Ising model on the hyperoctagon lattice, with J₁, J₂, J₃ and J₄

The infinite hyperoctagon lattice has sites (1,0,−1), (0,0,0), (−1,1,0), (0,−1,1), repeated with periods (2,2,2), (2,−2,2) and (−2,2,2), with metric R² = x² + y² + z². Each site has a spin σ = ±1, and H = Σ J σᵢσⱼ, counting each pair once, with couplings labelled by symmetry class.

class | R² | example | pairs per site
1 | 2 | (0,0,0) to (−1,1,0) | 3/2
2 | 6 | (2,1,−1) to (0,0,0) | 3
3 | 10 | (0,0,0) to (3,1,0) | 3
4 | 12 | (0,0,0) to (−2,2,2) | 3

Bound the ground-state energy per site, E₀, for (J₁, J₂, J₃, J₄) = (−6, 1, −1, 2), (5, 2, 1, −1), (3, 1, −1, 1) and (8, 1, −3, 1).

With spatial averages C = ⟨σᵢσⱼ⟩, the energy per site is E = (3/2)J₁C₁ + 3J₂C₂ + 3J₃C₃ + 3J₄C₄. An inequality that holds in every state of a small cluster can be averaged over all the cluster's symmetry images. That makes it a linear constraint on these moments in any configuration, periodic or not. Below, a, b, c, … are the values on a cluster's sites, in order, and brackets give the classes of their pairs. Each step adds a constraint that the last optimum violates, and minimizes E again. The steps were picked from a wider search, with the final certificate known.

For (−6, 1, −1, 2), E = −9C₁ + 3C₂ − 3C₃ + 6C₄. Term by term, E ≥ −21 at the moments (C₁, C₂, C₃, C₄) = (1, −1, 1, −1).
On the triangle a (1,0,−1), b (0,0,0), c (−1,1,0) [ab, bc in class 1; ac in 2], ⟨(a−b+c)²⟩ = 3 − 4C₁ + 2C₂ ≥ 1, as the sum is odd, so L₁ = 1 − 2C₁ + C₂ ≥ 0. It was −2 at the last optimum; now linear programming gives E ≥ −15 at (1, 1, 1, −1).
On the triangle a (1,−1,−2), b (0,0,0), c (3,1,0) [ab in 2; bc in 3; ac in 4], (a−b+c)² ≥ 1 gives L₂ = 1 − C₂ − C₃ + C₄ ≥ 0. It was −2; now E ≥ −12 at (0, −1, 1, −1).
On (0,0,0), (−1,1,0), (1,−1,2) [ab in 1; ac in 2; bc in 4], (a+b+c)² ≥ 1 gives L₃ = 1 + C₁ + C₂ + C₄ ≥ 0. It was −1; now E ≥ −11 at (1/3, −1/3, 1/3, −1).
The certificate is E + 11 = 5L₁ + 3L₂ + L₃ + 2(1 + C₄), in which no term is negative. From above, a search of periodic cells suggests σ = −1 only where x ≡ 0, 3 mod 4 (8-site cell). Per cell 4 of 12, 16 of 24, 8 of 24 and 24 of 24 pairs are antiparallel, which matches the optimum, so E₀ = −11.
Relative to the ordering energy (a uniformly random configuration’s energy minus this one’s), 11, the gap went 91%, 36%, 9.1%, 0, and dropping one constraint reopens it to 91% (L₁), 36% (L₂) or 9.1% (L₃). For general couplings the multipliers are (2J₂ − J₁ − 2J₃)/2 on L₁, −3J₃ on L₂, (J₁ + 4J₂ − 4J₃)/2 on L₃ and (10J₃ + 6J₄ − J₁ − 4J₂)/2 on (1 + C₄). Varying J₃ alone, the proof holds for −7/5 ≤ J₃ ≤ −1/2.

For (5, 2, 1, −1), E = (15/2)C₁ + 6C₂ + 3C₃ − 3C₄. With L₁ to L₃, E ≥ −39/2 at (−1, −1, −1, 1).
On the sites of L₁, (a+b+c)² ≥ 1 gives L₄ = 1 + 2C₁ + C₂ ≥ 0. It was −2; now E ≥ −12 at (0, −1, −1, 1).
On (1,0,−1), (−1,1,0), (0,−1,1) [all pairs in class 2], (a+b+c)² ≥ 1 gives L₅ = 1 + 3C₂ ≥ 0. It was −2; now E ≥ −21/2 at (−1/3, −1/3, −1, 1).
On the sites of L₂, (b+c−a)² ≥ 1 gives L₆ = 1 − C₂ + C₃ − C₄ ≥ 0. It was −2/3; now E ≥ −17/2 at (−1/3, −1/3, −1, 1/3).
The certificate is E + 17/2 = (15/4)L₄ + (7/4)L₅ + 3L₆. Take σ = −1 only where x ≡ 1 mod 2 (4-site cell). Per cell 4 of 6, 8 of 12, 8 of 12 and 0 of 12 pairs are antiparallel, and the moments are (−1/3, −1/3, −1/3, 1), so E₀ = −17/2.
Relative to the ordering energy, 17/2, the gap went 129%, 41%, 24%, 0, and dropping one constraint reopens it to 59% (L₄), 41% (L₅) or 24% (L₆).

For (3, 1, −1, 1), E = (9/2)C₁ + 3C₂ − 3C₃ + 3C₄. With L₁ to L₆, E ≥ −13/2 at (−1/3, −1/3, 1, −1/3).
On the tetrahedron a (0,3,1), b (0,0,0), c (3,1,0), d (2,1,3) [ab, bc, cd in 3; da in 4], one of a = b, b = c, c = d, d ≠ a must fail. Their failure rates obey 3(1 − C₃)/2 + (1 + C₄)/2 ≥ 1, or L₇ = 2 − 3C₃ + C₄ ≥ 0. It was −4/3; now E ≥ −21/4 at (−1/2, 0, 1/2, −1/2).
On a (2,1,−1), b (0,0,0), c (−1,1,0), d (3,1,0), e (0,−1,1), f (1,−1,2), g (2,2,2), add these lines, whose means follow the arrows:
  2ef + ad + be → 4C₁
  ab + bf − dg → C₂
  −ac − 2(ag + fg) → −5C₃
  2ae + cf → 3C₄
  df − bg → 0, in a further class 4′, with R² = 12
  af + de − 2eg → 0, in a further class 5, with R² = 14
Over 2⁷ states the least sum is −5, so L₈ = 5 + 4C₁ + C₂ − 5C₃ + 3C₄ ≥ 0. It was −1; now E ≥ −49/10 at (−1/3, −1/3, 7/15, −1/3).
On a (1,0,−1), b (2,1,−1), c (0,0,0), d (−1,1,0), e (0,−1,1) [ab, ac, cd, ce in 1; ad, ae, bc, de in 2; bd in 3; be in 4], ⟨(a+b+c+d+e)²⟩ = 5 + 8C₁ + 8C₂ + 2C₃ + 2C₄ ≥ 1, so L₉ = 2 + 4C₁ + 4C₂ + C₃ + C₄ ≥ 0. It was −8/15; now E ≥ −19/4 at (−1/6, −1/3, 1/2, −1/2).
The certificate is E + 19/4 = (3/4)L₃ + (5/32)L₅ + (21/32)L₈ + (9/32)L₉. Take σ = −1 only where 7x + 4y − z ≡ 0, 3, 4, 9, 13, 15 mod 16 (16-site cell). Per cell 14 of 24, 32 of 48, 12 of 48 and 36 of 48 pairs are antiparallel, which matches the optimum, so E₀ = −19/4.
Relative to the ordering energy, 19/4, the gap went 37%, 11%, 3.2%, 0, and dropping one constraint reopens it to 5.3% (L₃), 11% (L₈) or 3.2% (L₉). Dropping just L₅ costs nothing. The simpler choice of σ = −1 only where x ≡ 0, 3 mod 4 (8-site cell) has moments (1/3, −1/3, 1/3, −1), so the certificate's nonzero terms are L₈ = 4/3 and L₉ = 4/3, and it lies (21/32)·(4/3) + (9/32)·(4/3) = 5/4 above the lower bound.

For (8, 1, −3, 1), E = 12C₁ + 3C₂ − 9C₃ + 3C₄. With L₁ to L₉, E ≥ −15 at (−1, 1, 1, 1).
On (1,0,−1), (0,0,0), (3,1,0) [ab in 1; ac in 2; bc in 3], (a+b−c)² ≥ 1 gives L₁₀ = 1 + C₁ − C₂ − C₃ ≥ 0. It was −2; now E ≥ −81/7 at (−3/7, −1/7, 5/7, 1/7).
On the tetrahedron a (3,2,1), b (3,1,0), c (0,0,0), d (0,3,1) [ab in 1; bc, cd, da in 3], one of a ≠ b, b = c, c = d, d = a must fail. Their failure rates obey (1 + C₁)/2 + 3(1 − C₃)/2 ≥ 1, or L₁₁ = 2 + C₁ − 3C₃ ≥ 0. It was −4/7; now E ≥ −11 at (−1/2, 0, 1/2, −1/6).
On a (1,0,−1), b (2,1,−1), c (0,0,0), d (4,0,0), e (3,1,0), f (0,−1,1), g (4,−1,1), add:
  ab + ac + be + cf + de + dg → 6C₁
  af + eg → 2C₂
  −(ad + ce) → −2C₃
  bf + bg → 2C₄
  fg − cd → 0, in a further class 6, with R² = 16
Over 2⁷ states the least sum is −4, so L₁₂ = 2 + 3C₁ + C₂ − C₃ + C₄ ≥ 0. It was −1/6; now E ≥ −21/2 at (−1/2, 0, 1/2, 0).
The certificate is E + 21/2 = (3/8)L₄ + (3/8)L₁₀ + (15/8)L₁₁ + 3L₁₂. Take σ = −1 only at (0,0,0), (3,1,0), (0,−1,1), (−1,2,1), (−2,2,2), (1,3,2), (1,0,3), (2,1,3), with periods (4,4,0), (4,0,4), (0,4,4) (16-site cell). Per cell 18 of 24, 24 of 48, 12 of 48 and 24 of 48 pairs are antiparallel, which matches the optimum, so E₀ = −21/2.
Relative to the ordering energy, 21/2, the gap went 43%, 10%, 4.8%, 0, and dropping one constraint reopens it to 1.3% (L₄), 4.8% (L₁₀), 10% (L₁₁) or 4.8% (L₁₂). As C₁ = −1/2 + (3/8)L₄ + (3/8)L₁₀ − (1/8)L₁₁, any configuration within ε of E₀ has −1/2 − (1/15)ε ≤ C₁ ≤ −1/2 + ε.

The searches whose results were kept took 1 s.